Lower bounds from spin-reflection positivity for a 16-site piece of the square lattice in the attractive Hubbard model

The sites, with one orbital each, lie on a square grid:

     1   2
 3   4   5   6   7
 8   9  10  11  12
    13  14
    15  16

The 22 nearest-neighbour bonds are 1–2, 3–4–5–6–7, 8–9–10–11–12, 13–14, 15–16, 1–4, 2–5, 3–8, 4–9, 5–10, 6–11, 7–12, 9–13, 10–14, 13–15 and 14–16. The Hamiltonian is H = −t Σ hᵢⱼ + U Σ nᵢ↑nᵢ↓, where hᵢⱼ = Σσ (c†ᵢσ cⱼσ + h.c.) hops along a bond. Here t = 1 and U = −1, so energies are in units of t.

E(N) is the lowest energy of this finite lattice model with N electrons. We certify E(4) and its even neighbours.

Bounds are rounded outwards (lower ones down, upper ones up), unless marked ≈. Differences and percentages come from the printed numbers, and errors marked < are rounded up.

Every multiplet of 4 electrons has a state with two of each spin. Its amplitudes form a 120×120 matrix W, indexed by the up and down occupations a and b. H acts as L(W) = TW + WT + D∘W, where T is the one-body operator for two spinless fermions, ∘ multiplies entries and D(a, b) = −a·b. So D is minus a Gram matrix.

Replacing a Hermitian W by |W| can't raise that term and changes no other, so some lowest state has W₀ ⪰ 0 (Lieb). If W ≻ 0 and L(W) ⪰ eW, then E(4) tr(W₀W) = tr(W₀L(W)) ≥ e tr(W₀W). This matrix form of Barta's bound needs only 120×120 factorizations for 14,400 amplitudes. The one-electron levels are ±3.098, ±2.189, ±2.054, ±1.414, ±1.021, ±0.457, ±0.377 and 0 (twice). W = 1 has L(W) = 2T − 2, so the lowest two give e ≈ 2×(−5.287) − 2 = −12.574. The best determinant found gives −10.89002 and a converged Lanczos vector −10.95294. Errors below are measured from the latter, as shares of the correlation energy between the two, 0.06292.

The matrix exp(−βT) is a number-projected BCS state, and multiplying its entries by exp(−gD), a Gutzwiller factor, keeps it positive. With tr W² = 1 and δ = 10⁻⁷ added to the diagonal, the largest e and the Rayleigh quotient bracket E(4) (a dash is below −100):

β | g = 0 | g = 0.05 | g = 0.1 | g = 0.2 | g = 0.3
0.3 | [−11.62, −7.0] | [−11.64, −6.8] | [−11.67, −6.7] | [−11.72, −6.3] | [−11.76, −6.0]
0.5 | [−11.35, −8.8] | [−11.37, −8.7] | [−11.40, −8.6] | [−11.44, −8.2] | [−11.49, −7.9]
0.7 | [−16.8, −9.8] | [−11.22, −9.7] | [−11.24, −9.6] | [−11.29, −9.4] | [−11.33, −9.1]
1.5 | [–, −10.75] | [−29, −10.76] | [−12.6, −10.76] | [−11.07, −10.71] | [−11.10, −10.62]
3 | [–, −10.857] | [−39, −10.880] | [−26, −10.895] | [−18.4, −10.895] | [−15.7, −10.85]
10 | [–, −10.892] | [−73, −10.915] | [−51, −10.930] | [−38, −10.935] | [−31, −10.901]

The best lower bound here, at β = 1.5 and g = 0.2, errs by 186%, and the best upper bound, at β = 10 and g = 0.2, by 29%. The latter state's own lower bound is worse than that of W = 1. Lanczos vectors grown from W = 1 needn't be positive, so δ is tuned for their lower bounds.

steps | least eigenvalue of W | δ | E(4) ≥ | error | E(4) ≤ | error
4 | −0.04 | 0.1 | −11.43 | 758% | −9.610 | >1000%
8 | −0.01 | 0.1 | −11.18 | 361% | −10.853 | 159%
12 | −0.003 | 0.1 | −11.29 | 536% | −10.917 | 57%
16 | −0.004 | 0.1 | −11.32 | 583% | −10.9486 | 6.9%
24 | −6×10⁻⁶ | 0.001 | −10.968 | 24% | −10.95294 | <0.02%

After 66 Lanczos steps, W's eigenvalues begin 0.971, 0.209, 0.055, 0.044 and 0.040. With δ = 10⁻⁷ it proves −10.95295 ≤ E(4) ≤ −10.95294, in 0.06 s. Other sectors go the same way.

N | size of W | free electrons | E(N) ≥ | E(N) ≤ | E(N) − E(N − 2)
2 | 16 | −6.196 | −6.3216 | −6.3215 | –
4 | 120 | −10.574 | −10.9530 | −10.9529 | [−4.6315, −4.6313]
6 | 560 | −14.682 | −15.4007 | −15.4006 | [−4.4478, −4.4476]

So at N = 4 the next pair costs 0.1835 to 0.1839 more than the last, against 0.270 for free electrons.